Two electrons in an elliptic quantum dot in a magnetic field

Two electrons in a trap with frequencies 1 and 1.2, and a magnetic field of cyclotron frequency 0.5, have the relative Hamiltonian H = p² + ¼[1.0625x² + 1.5025y²] − 0.25L + λ/r on ℝ², in oscillator units, with λ = 2 and L the angular momentum. E₁ ≤ E₂ ≤ … are its singlet levels that are even under inversion.

Bounds, including ρ, are rounded outwards (lower ones down, upper ones up), and the starting bound on E₆ is lowered by a further 0.001. Gaps come from the printed numbers.

At λ = 0 the modes have frequencies ½[√(2.2² + 0.5²) ∓ √(0.2² + 0.5²)], so the levels 0.85879(i + ½) + 1.39731(j + ½), with i + j even, begin with 1.1281 at (0, 0), 2.8456 at (2, 0), 3.3842 at (1, 1), 3.9227 at (0, 2), 4.5632 at (4, 0) and 5.1017 at (3, 1). The tangent 2/r ≥ 3/1.74 − r²/1.74³ takes 0.7593 off each squared trap frequency, leaving modes 0.4030 and 1.0045. So E₁ ≥ 2.427 from 1.7241 + 0.5 × 0.4030 + 0.5 × 1.0045 and E₂ ≥ 3.233 from 1.7241 + 2.5 × 0.4030 + 0.5 × 1.0045.

Trial functions are rᵏ exp(ilθ) exp(−0.275r²), with θ the angle from the x axis and |l| ≤ k ≤ D, where the two lowest powers of l = 0 enter only as 1 + λr to keep ⟨H²⟩ finite. H sends rᵏ to (l² − k²)rᵏ⁻² + λrᵏ⁻¹ + (1.1k + 1.1 − 0.25l)rᵏ + (0.073125 − 0.11 cos²θ)rᵏ⁺², and between l = −2, 0 and 2, cos²θ has diagonal 1/2, 1/2, 1/2 and couplings 1/4 and 1/4.

Levels rise with λ, and if Eₙ₊₁ ≥ ρ, a state with mean η < ρ and variance σ² proves Eₙ ≥ η − σ²/(ρ − η). So start from E₆ ≥ 5.1, and raise λ while the Ritz value of E₅ (D = 28) stays under that.
λ | Ritz values just below η | η − σ²/(ρ − η) | from here on
1.3 | 2.45, 3.50, 4.38, 4.66 | 5.04504 − (1.80×10⁻²⁶)/(5.1 − 5.04504) | E₅ ≥ 5.045
1.8 | 2.83, 3.74, 4.66 | 4.9694 − (2.3×10⁻²⁷)/(5.045 − 4.9694) | E₄ ≥ 4.969

At λ = 2, take ρ = 4.969. On the lowest three Ritz vectors, each negative eigenvalue μ of H − ρ against (H − ρ)² gives one of Lehmann's lower bounds ρ + 1/μ, from E₃ down. E₁'s gap is relative to its Coulomb shift 1.84.
D | functions | E₃ | E₂ | E₁ | σ² for E₁ | gap | time
4 | 12 | [4.754, 4.769] | [3.8299, 3.8321] | [2.966961, 2.966987] | 5.1×10⁻⁵ | 0.0014% | 20 ms
6 | 24 | [4.768330, 4.768415] | [3.831358, 3.831383] | [2.96697603, 2.96697617] | 2.6×10⁻⁷ | 7.6×10⁻⁶% | 20 ms
8 | 40 | [4.76841104, 4.76841160] | [3.83137631, 3.83137652] | [2.966976126, 2.966976128] | 1.3×10⁻⁹ | 1.1×10⁻⁷% | 20 ms
For E₁ alone, ρ = 3.233 would have served too. E₁'s trial state has weights 0.0042, 0.9766, 0.0191, 0.0001 in l = −2, 0, 2, 4, and under 0.0001 in each other l.